Free energy of the Blume–Capel model on a two-dimensional net with coordination 2 and 4

The infinite net has sites A, B and C in each cell (x,y). The bonds are A–B, A–B(1,0), A–B(1,−1), A–C(0,−1), B–C and their translates, where a bare letter means cell 0. Each site has a spin σ = +1, 0 or −1. The Boltzmann weight has a factor (2/3)^(σᵢσⱼ) for each bond and (1/2)^(σᵢ²) for each site. Z sums these weights on a box of N sites with free boundaries. Bound p = lim (ln Z)/N, which is −βf per site.

Bounds are rounded outwards (lower ones down, upper ones up). Gaps and percentages come from the printed numbers.

Give the states +, 0, − independent probabilities (1/4, 1/2, 1/4) on every site. By Gibbs–Bogoliubov, p is at least any state's entropy plus its mean log weight, here 1.0397 + (1/2) ln(1/2), so p ≥ 0.6931.

Order the sites by y, then x, then letter, and write the weight as a product of one factor W per site, which depends on that site and on a few earlier ones, its shield. Summing over the last site turns its W into a number R(shield), and so on backwards, so each site multiplies Z by between min R and max R. Moving a positive factor from some sites in one W to their translates in another leaves p unchanged, and can make R more even. Each site is numbered 0, and its shield 1, 2, … is the first k of its list, but always includes those before the semicolon, with which it interacts.
A: B(1,−1), C(0,−1); A(−1,0), C(−1,0), B(2,−1), C(1,−1), B(3,−1), C(2,−1)
B: A, A(−1,0); C(−1,0), B(−1,0), C(−2,0), B(2,−1), C(1,−1), B(−2,0)
C: B; A, C(−1,0), B(2,−1), C(1,−1), B(3,−1), C(2,−1), B(−1,0)
Shield states are listed up to reversing all spins.

With nothing moved, only the sites that interact with site 0 matter.
A: W = (2/3)^(σ₀σ₁ + σ₀σ₂) · (1/2)^(σ₀²), so R(++) = 2/9 + 1 + 9/8 = 169/72, R(+0) = R(0+) = 1/3 + 1 + 3/4 = 25/12, R(+−) = R(00) = 2×1/2 + 1 = 2.
B: W = (2/3)^(σ₀σ₁ + σ₀σ₂) · (1/2)^(σ₀²), so R(++) = 2/9 + 1 + 9/8 = 169/72, R(+0) = R(0+) = 1/3 + 1 + 3/4 = 25/12, R(+−) = R(00) = 2×1/2 + 1 = 2.
C: W = (2/3)^(σ₀σ₁) · (1/2)^(σ₀²), so R(+) = 1/3 + 1 + 3/4 = 25/12, R(0) = 2×1/2 + 1 = 2.
Hence 2 × 2 × 2 ≤ e^(3p) ≤ 169/72 × 169/72 × 25/12, and 0.693 ≤ p ≤ 0.814.

At k = 1, move factors from 1 of C to 0 of B.
A: W = (2/3)^(σ₀σ₁ + σ₀σ₂) · (1/2)^(σ₀²), so R(++) = 2/9 + 1 + 9/8 = 169/72, R(+0) = R(0+) = 1/3 + 1 + 3/4 = 25/12, R(+−) = R(00) = 2×1/2 + 1 = 2.
B: W = (2/3)^(σ₀σ₁ + σ₀σ₂) · (1/2)^(σ₀²) · (16/15)^(σ₀²), so R(++) = 32/135 + 1 + 6/5 = 329/135, R(+0) = R(0+) = 16/45 + 1 + 4/5 = 97/45, R(+−) = R(00) = 2×8/15 + 1 = 31/15.
C: W = (2/3)^(σ₀σ₁) · (1/2)^(σ₀²) · (15/16)^(σ₁²), so R(+) = 5/16 + 15/16 + 45/64 = 125/64, R(0) = 2×1/2 + 1 = 2.
Hence 2 × 31/15 × 125/64 ≤ e^(3p) ≤ 169/72 × 329/135 × 2, and 0.696 ≤ p ≤ 0.813.

At k = 3, move factors from 1 of A to 0 of B; 2 of A to 0 of C; 1 of B to 0 of A; 2 of B to 0 of A; 1 of C to 0 of B; 1,2 of A to 0,3 of B and 1,2 of B to 0,3 of A.
A: W = (2/3)^(σ₀σ₁ + σ₀σ₂) · (1/2)^(σ₀²) · (23/24)^(−2σ₀² + σ₁²) · (20/21)^(σ₂²) · (14/15)^(−σ₀σ₃ + σ₁σ₂), so R(+++) = 2.047, R(++0) = 2.101, R(++−) = 0.192 + 0.852 + 1.118 = 2.162, R(+0+) = 2.061, R(+00) = 2.089, R(+0−) = 2.121, R(+−+) = R(+−−) = 2.045, R(+−0) = 2×0.5324 + 0.9779 ≈ 2.043, R(0++) = 2.049, R(0+0) = 2.076, R(0+−) = 2.108, R(00+) = 2.091, R(000) = 2.089.
B: W = (2/3)^(σ₀σ₁ + σ₀σ₂) · (1/2)^(σ₀²) · (24/23)^(2σ₀² − σ₁² − σ₂²) · (15/14)^(σ₀σ₃ − σ₁σ₂), so R(+++) = 2.059, R(++0) = 2.115, R(++−) = 0.194 + 0.857 + 1.125 = 2.176, R(+0+) = R(0++) = 2.061, R(+00) = R(0+0) = 2.089, R(+0−) = R(0+−) = 2.121, R(+−+) = R(+−−) = 2.058, R(+−0) = 2×0.5357 + 0.9840 ≈ 2.055, R(00+) = 2.091, R(000) = 2.089.
C: W = (2/3)^(σ₀σ₁) · (1/2)^(σ₀²) · (21/20)^(σ₀²) · (23/24)^(σ₁²), so R(0++) = R(0+0) = R(0+−) = R(00+) = R(000) = 2×21/40 + 1 = 41/20, and otherwise R = 1311/640.
Hence, rounding outwards, 2.042 × 2.055 × 1311/640 ≤ e^(3p) ≤ 2.163 × 2.176 × 41/20, and 0.717 ≤ p ≤ 0.756.

Next, arbitrary moved factors are optimized for each side separately, the lower one by a local search. The upper bound is then the Markov entropy decomposition, which replaces the entropy per site by that of a site given its shield. Gaps are relative to Δ = p − 0.6365, the gain over uniformly random states, which is 0.0927 at the midpoint of the best bounds.
k | shield states | p ≥ | p ≤ | gap/Δ | time
1 | 12 | 0.700 | 0.760 | 65% | 0.1 s
2 | 15 | 0.700 | 0.760 | 65% | 0.1 s
3 | 42 | 0.723 | 0.736 | 14% | 0.1 s
4 | 123 | 0.7251 | 0.7334 | 9.0% | 0.1 s
5 | 366 | 0.7261 | 0.7325 | 6.9% | 0.3 s
6 | 1,095 | 0.72877 | 0.72958 | 0.87% | 0.9 s
7 | 3,282 | 0.72891 | 0.72943 | 0.56% | 6 s
8 | 9,843 | 0.72898 | 0.72936 | 0.41% | 47 s

Adding C(1,−1) for A, B(2,−1) for B and B(3,−1) for C at k = 6 divides the gap by 7.9, while adding A for C at k = 2 doesn't change it to the digits shown. The Bethe approximation, 0.72941, lies 0.054% of Δ above the best upper bound. At k = 5, the upper bound is 0.814 with nothing moved, 0.7591 with one-site factors, 0.7326 with pairs and 0.7325 with triples, as with all factors.

The local distribution that attains the k = 8 upper bound has, uncertified, ⟨σᵢσⱼ⟩ = −0.113 and ⟨σᵢ²⟩ = 0.536, against 0 and 0.500 in the product state. With the weight (1/2)^(σᵢ²) changed to w^(σᵢ²), w = 10/21 gives p ≤ 0.70354 and w = 21/40 gives p ≤ 0.75581. As p is convex in ln w, with slope ⟨σᵢ²⟩, chords to p ≥ 0.72898 prove 0.521 ≤ ⟨σᵢ²⟩ ≤ 0.550, averaged over sites.